16 particles with the Coulomb repulsion 1/r in a periodic 2D cell

16 identical classical particles lie in a periodic cell of area 16, which is a 60° rhombus. They and their images interact by v(r) = 1/r, in a uniform neutralizing background. Enclose e₀, the least value of the energy per particle e.

Bounds, including the one on the difference from the infinite crystal, are rounded outwards (lower ones down, upper ones up) after allowing for numerical error, which can move even a round value. Gaps come from the printed bounds.

The edges are 4.298, 4.298, and the wave exp(2πik·x) with indices (n₁ n₂) has k² = q/13.856, where q = n₁² + n₂² − n₁n₂. Take Ewald's split v = s + w with s = erfc(√π r)/r, and let a hat denote the Fourier transform. Then e = b + ½ Σ s(r) + ½ Σ m ŵ(k). The first sum is over a particle's partners and images, averaged over particles, and the second over k ≠ 0, with m = |Σ exp(2πik·x)|²/256. The constant is b = [−ŝ(0) − w(0)]/2 = −2. Both sums are nonnegative, so e₀ ≥ −2.0001.

A Bravais lattice fits if its reciprocal basis has integer indices with determinant ±16. The best found are:
basis | q | first three r (partners) | ½ Σ s | ½ Σ m ŵ | e, at most
(4 0) (0 4) | 16, 16 | 1.075 (6), 1.861 (6), 2.149 (6) | 0.0197421053 | 0.0197421053 | −1.960515789
(1 4) (4 0) | 13, 16 | 0.969 (2), 1.075 (2), 1.231 (2) | 0.023932 | 0.023932 | −1.95213
(2 −2) (3 5) | 12, 19 | 0.931 (2), 1.171 (4), 1.762 (4) | 0.02684 | 0.02684 | −1.9463
(2 4) (4 0) | 12, 16 | 0.931 (2), 1.075 (2), 1.422 (4) | 0.02823 | 0.02823 | −1.9435
None of 304 numerical descents beats the first.

Following Delsarte and Yudin, move a function g(x) = Σ g_k cos(2πk·x)/16 from the first sum to the second. Both stay nonnegative if g lies below s summed over images and g_k ≥ −ŵ(k), and the bound rises by [g₀ − g(0)]/2. Linear programs find g, and Taylor bounds on boxes prove the inequality. Gaps are relative to the 0.0395 between b and the upper bound. Unused waves have g_k = 0, so their ½ Σ m ŵ is dropped, which is listed for the best trial on the same scale. The relaxed (dual) optimum can give an unused wave an impossible m ≤ −0.002, and the first with k² < 5.5 is named.
q up to | waves | lower bound | gap | dropped | violated | seconds
4 | 18 | −1.9898 | 74% | 50% | m(3 2) = −0.23 | 0.1
9 | 36 | −1.9804 | 50% | 50% | m(4 2) = −0.0080 | 0.03
13 | 54 | −1.9803 | 50% | 50% | – | 0.1
31 | 120 | −1.96052092 | 0.013% | under 0.1% | – | 0.2 (second of two passes)
43 | 162 | −1.96052091 | 0.013% | under 0.1% | – | 0.06
67 | 252 | −1.960515850 | 0.00015% | under 0.1% | – | 0.08 (second of two passes)
So −1.960515850 ≤ e₀ ≤ −1.960515789. The smallest gaps also reflect the solver's tolerance, which tightens from row to row.

Some waves of the best certificate, with m averaged over those related by symmetry (uncertified; 0 means zero within the solvers' tolerance):
indices | number | q | k | ŵ | ŵ + g_k | m, relaxed | m, trial
(1 1) | 6 | 1 | 0.269 | 1.86 | 1.88 | 0 | 0
(2 1) | 6 | 3 | 0.465 | 0.523 | 0.508 | 0 | 0
(2 2) | 6 | 4 | 0.537 | 0.331 | 0.310 | 0 | 0
(3 2) | 12 | 7 | 0.711 | 0.105 | 0.0745 | 0 | 0
(3 3) | 6 | 9 | 0.806 | 0.0538 | 0.0251 | 0 | 0
(4 2) | 6 | 12 | 0.931 | 0.0211 | 7.1×10⁻⁵ | 0 | 0
(4 3) | 12 | 13 | 0.969 | 0.0157 | 1.6×10⁻⁵ | 0 | 0
(4 4) | 6 | 16 | 1.075 | 0.00658 | 0 | 1 | 1
(5 3) | 12 | 19 | 1.171 | 0.00285 | 3.8×10⁻⁵ | 0 | 0
(5 4) | 12 | 21 | 1.231 | 0.00165 | 1.4×10⁻⁵ | 0 | 0

The infinite triangular crystal has e = −1.960515789. The trial matches that, and nothing in this cell is more than 6.1×10⁻⁸ lower.